Freezing one spin at a time: a lower bound for a 15-site piece of the square lattice in the attractive Hubbard model

The sites, with one orbital each, lie on a square grid:

     1   2   3
 4   5   6   7   8
 9  10      11  12
    13  14  15

The 19 nearest-neighbour bonds are 1–2–3, 4–5–6–7–8, 9–10, 11–12, 13–14–15, 1–5, 2–6, 3–7, 4–9, 5–10, 7–11, 8–12, 10–13 and 11–15. The Hamiltonian is H = −Σ tᵢⱼhᵢⱼ + U Σ nᵢ↑nᵢ↓, where hᵢⱼ = Σσ (c†ᵢσ cⱼσ + h.c.) hops along a bond. The hopping tᵢⱼ is 0.5 on the diagonals 1–4, 1–6, 2–5, 2–7, 3–6, 3–8, 4–10, 5–9, 6–10, 6–11, 7–12, 8–11, 9–13, 10–14, 11–14 and 12–15, and 1 on the other bonds, with U = −4.

We bound E₀, the lowest energy of this finite lattice model with 14 electrons, from below using only 15×15 matrices.

Bounds are rounded outwards (lower ones down, upper ones up), unless marked “about”. Gaps and percentages come from the printed numbers.

The one-electron levels are −3.884, −2.894, −2.249, −1.029, −0.872, 0.068, 0.110, 0.706, 0.784, 1.198, 1.401, 1.540, 1.638, 1.674 and 1.810, so 14 free electrons close a shell below a gap of 0.596. Minimizing the one-body part and the interaction separately gives about −49.50. From above, the best determinant found gives −36.868 and a matrix-product state of bond dimension 200 gives E₀ ≤ −38.876, a correlation energy of 2.008.

Every multiplet has a state with seven electrons of each spin. Write H = H↑ + H↓, where H↑ has the up spins' one-body terms and half of the interaction. The down electrons don't move in H↑ (a Falicov–Kimball model), so its minimum is found by freezing them on seven sites, lowering those by 2, and filling the lowest seven levels. H↓ has the same minimum. There are 6,435 patterns, in 3,255 symmetry classes, and all were bounded in interval arithmetic in 0.2 s. These are the lowest eight and the highest two. A bond is cut if just one of its ends holds a frozen electron.

frozen on | equivalent patterns | nearest-neighbour bonds cut | moving electrons there | energy ≥
{1, 3, 4, 6, 8, 13, 15} | 1 | 15 | 5.43 | −20.1435
{1, 3, 6, 8, 9, 13, 15} | 2 | 15 | 5.44 | −20.1081
{1, 3, 6, 9, 12, 13, 15} | 1 | 15 | 5.45 | −20.0713
{1, 3, 4, 8, 10, 11, 14} | 1 | 16 | 5.48 | −19.9771
{2, 5, 7, 9, 12, 13, 15} | 1 | 19 | 5.60 | −19.9424
{1, 3, 4, 6, 8, 11, 13} | 2 | 16 | 5.42 | −19.9406
{1, 3, 4, 6, 12, 13, 14} | 2 | 13 | 5.40 | −19.9357
{1, 3, 6, 8, 9, 11, 14} | 2 | 16 | 5.49 | −19.9070
{5, 7, 10, 11, 13, 14, 15} | 1 | 8 | 5.37 | −18.5810
{4, 5, 6, 7, 9, 10, 11} | 2 | 7 | 4.88 | −18.5633

With {1, 3, 4, 6, 8, 13, 15} frozen, the filled levels are −4.904, −3.814, −3.348, −2.469, −2.394, −1.675 and −1.540, and the next is −0.170. Before rounding, the filled levels add up to the table's first energy, so E₀ ≥ 2×(−20.1435) = −40.2870. That closes 87% of the distance from −49.50 to the upper bound and leaves 70% of the correlation energy.

Nothing yet makes the frozen and the moving electrons share one density, as the two spins do at Sᶻ = 0 in any multiplet. Adding Σ wᵢ(nᵢ↑ − nᵢ↓) to H↑ and subtracting it from H↓ leaves H unchanged, and keeps the halves mirror images. A moving electron now pays wᵢ and a frozen one −wᵢ. The table gives mean densities per spin and site for the pattern above, each rounded on its own, and tuned values of w, with w₁ = 0.

equivalent sites | frozen | moving | trial state | w
1, 3 | 1 | 0.86 | 0.69 | 0
2 | 0 | 0.19 | 0.32 | 0.42
4, 8 | 1 | 0.72 | 0.48 | 0.05
5, 7 | 0 | 0.20 | 0.31 | 0.19
6 | 1 | 0.76 | 0.58 | 0.41
9, 12 | 0 | 0.18 | 0.40 | 0.1
10, 11 | 0 | 0.21 | 0.34 | 0.32
13, 15 | 1 | 0.76 | 0.63 | 0.01
14 | 0 | 0.19 | 0.39 | 0.18

lowest patterns now | bonds cut | filled levels' sum ≥ | Σw over the pattern | energy ≥
{1, 3, 4, 6, 8, 13, 15} | 15 | −19.4003 | 0.53 | −19.9303
{1, 4, 6, 8, 10, 11, 14} | 17 | −18.5994 | 1.33 | −19.9294
{1, 3, 6, 8, 9, 11, 14} | 16 | −18.8677 | 1.06 | −19.9277
{2, 5, 7, 9, 12, 13, 15} | 19 | −18.9075 | 1.02 | −19.9275
{1, 3, 4, 8, 10, 11, 14} | 16 | −19.0071 | 0.92 | −19.9271
{1, 2, 4, 8, 10, 11, 14} | 15 | −18.5871 | 1.34 | −19.9271

So E₀ ≥ 2×(−19.9303) = −39.8606, and the gap shrinks by 30%, to 49% of the correlation energy. For other U and electron numbers N the same steps give:

U | N | a lowest pattern at w = 0 | bonds cut | E₀ ≥ | with tuned w | E₀ ≤ (determinant)
0.5 | 14 | {2, 5, 7, 9, 10, 11, 12} | 13 | −20.162 | −19.945 | −19.840
2 | 14 | {2, 5, 7, 9, 10, 11, 12} | 13 | −16.833 | −16.360 | −14.899
4 | 14 | {2, 5, 7, 9, 10, 12, 14} | 16 | −13.631 | −13.316 | −10.209
8 | 14 | {2, 5, 7, 9, 12, 13, 15} | 19 | −10.062 | −9.858 | −6.282
16 | 14 | {1, 3, 4, 6, 8, 10, 11} | 17 | −7.085 | −6.933 | −3.832
−4 | 8 | {3, 5, 11, 13} | 11 | −27.684 | −27.572 | −25.082
−4 | 10 | {2, 4, 8, 13, 15} | 11 | −32.382 | −32.174 | −29.338
−4 | 12 | {1, 4, 6, 8, 13, 15} | 13 | −36.274 | −36.079 | −33.009
−4 | 16 | {1, 3, 4, 6, 8, 9, 13, 15} | 15 | −43.213 | −42.906 | −40.099
−4 | 18 | {1, 3, 4, 6, 8, 9, 12, 13, 15} | 15 | −46.138 | −45.716 | −43.311
−4 | 20 | {1, 3, 4, 6, 8, 9, 10, 12, 13, 15} | 14 | −48.872 | −48.408 | −46.391